Energy bounds for the spin-½ Heisenberg–Ising chain with bonds from the substitution A → AB, B → AAAB

An infinite chain has spins Sₙ of length ½ (ħ = 1). A bond of type A adds Sₙ·Sₙ₊₁ to H, and one of type B adds 0.5 SᶻₙSᶻₙ₊₁. The letters are those of the infinite word that A → AB, B → AAAB generates. Bound the ground-state energy per site, e.

Bounds are rounded outwards (lower ones down, upper ones up). Gaps come from the printed bounds.

The word begins ABAAABABABABAAABABAAABAB. The letter counts transform by [[1, 3], [1, 1]], with leading eigenvalue 1 + √3, so A and B have frequencies (3 − √3)/2 and (−1 + √3)/2. Counting longer words in the substituted ones gives theirs likewise. Share each term equally among the windows of three spins that hold it. H is the sum of the windows' operators, so e is at least the mean of their lowest levels.

bonds | frequency | operator | lowest level
AA | 2 − √3 | 0.5 S₁·S₂ + 0.5 S₂·S₃ | −0.5
AB | (−1 + √3)/2 | 0.5 S₁·S₂ + 0.25 Sᶻ₂Sᶻ₃ | −(2 + √17)/16 ≈ −0.3827
BA | (−1 + √3)/2 | 0.25 Sᶻ₁Sᶻ₂ + 0.5 S₂·S₃ | −(2 + √17)/16 ≈ −0.3827

So e ≥ −0.4142.

On four spins equal shares give −0.4161. Shares may depend on the word, if they still add up along the chain. These optimized and rounded ones do better:

bonds | frequency | operator | lowest level
AAA | (2 − √3)/2 | 0.3 S₁·S₂ + 0.4 S₂·S₃ + 0.3 S₃·S₄ | −(5 + 2√7)/20 ≈ −0.5146
AAB | (2 − √3)/2 | 0.3 S₁·S₂ + 0.7 S₂·S₃ + 0.25 Sᶻ₃Sᶻ₄ | −0.5764
ABA | (−1 + √3)/2 | 0 | 0
BAA | (2 − √3)/2 | 0.25 Sᶻ₁Sᶻ₂ + 0.7 S₂·S₃ + 0.3 S₃·S₄ | −0.5764
BAB | (−3 + 2√3)/2 | 0.25 Sᶻ₁Sᶻ₂ + S₂·S₃ + 0.25 Sᶻ₃Sᶻ₄ | −(2 + √17)/8 ≈ −0.7654

So e ≥ −0.4011.

On five spins equal shares give −0.4043. These optimized and rounded ones do better:

bonds | frequency | operator | lowest level
AAAB | (2 − √3)/2 | 0.24 S₁·S₂ + 0.48 S₂·S₃ + 0.68 S₃·S₄ + 0.22 Sᶻ₄Sᶻ₅ | −0.7552
AABA | (2 − √3)/2 | 0.02 S₁·S₂ + 0.06 S₂·S₃ + 0.02 Sᶻ₃Sᶻ₄ + 0.02 S₄·S₅ | −0.0618
ABAA | (2 − √3)/2 | 0.02 S₁·S₂ + 0.04 Sᶻ₂Sᶻ₃ + 0.06 S₃·S₄ + 0.02 S₄·S₅ | −0.0628
ABAB | (−3 + 2√3)/2 | 0.02 S₁·S₂ + 0.14 Sᶻ₂Sᶻ₃ + 0.48 S₃·S₄ + 0.12 Sᶻ₄Sᶻ₅ | −0.3801
BAAA | (2 − √3)/2 | 0.22 Sᶻ₁Sᶻ₂ + 0.68 S₂·S₃ + 0.48 S₃·S₄ + 0.24 S₄·S₅ | −0.7552
BABA | (−3 + 2√3)/2 | 0.12 Sᶻ₁Sᶻ₂ + 0.48 S₂·S₃ + 0.12 Sᶻ₃Sᶻ₄ + 0.02 S₄·S₅ | −0.3793

So e ≥ −0.3953.

From above, cut the chain into blocks in symmetrized ground states, so that cut bonds average to zero. For example, open blocks have ground energies −0.750 for A, −0.125 for B, −1.616 for AAA, −1.090 for AAB, −1.508 for ABA and −0.809 for BAB. Optimized cuts give e ≤ −0.37499 for blocks of up to 2 spins, −0.3909 for 4, −0.3920 for 6, −0.3924 for 8, −0.3926 for 10, −0.39281 for 12 and −0.39295 for 14. With up to six, the main blocks are AAABA (51% of the spins), ABAAA (29%) and ABABA (15%). After 7 substitutions A and B become blocks of 896 and 1552 spins that tile the chain with the frequencies of A and B. On them, matrix-product states of bond dimension 16 have energies of at most −352.63 and −610.83, so the mean energy over the mean length gives e ≤ −0.39356.

In the optimized lower bounds below, each window may pass to the next any operator on their common spins, which can beat the shares printed above. A gap is the distance to −0.39356, as a fraction of |e| ≈ 0.39356.

spins | words | equal shares | gap | optimized | gap | time
3 | 3 | −0.4142 | 5.2% | −0.4142 | 5.2% | 0.1 s
4 | 5 | −0.4161 | 5.7% | −0.4006 | 1.8% | 0.4 s
5 | 6 | −0.4043 | 2.7% | −0.3949 | 0.34% | 0.7 s
6 | 7 | −0.404 | 2.7% | −0.3948 | 0.32% | 1 s
7 | 8 | −0.4008 | 1.8% | −0.39380 | 0.061% | 9 s

Hence −0.39380 ≤ e ≤ −0.39356. The lower bound comes from the optimized windows of seven spins in this table, by a separate certificate that is not printed.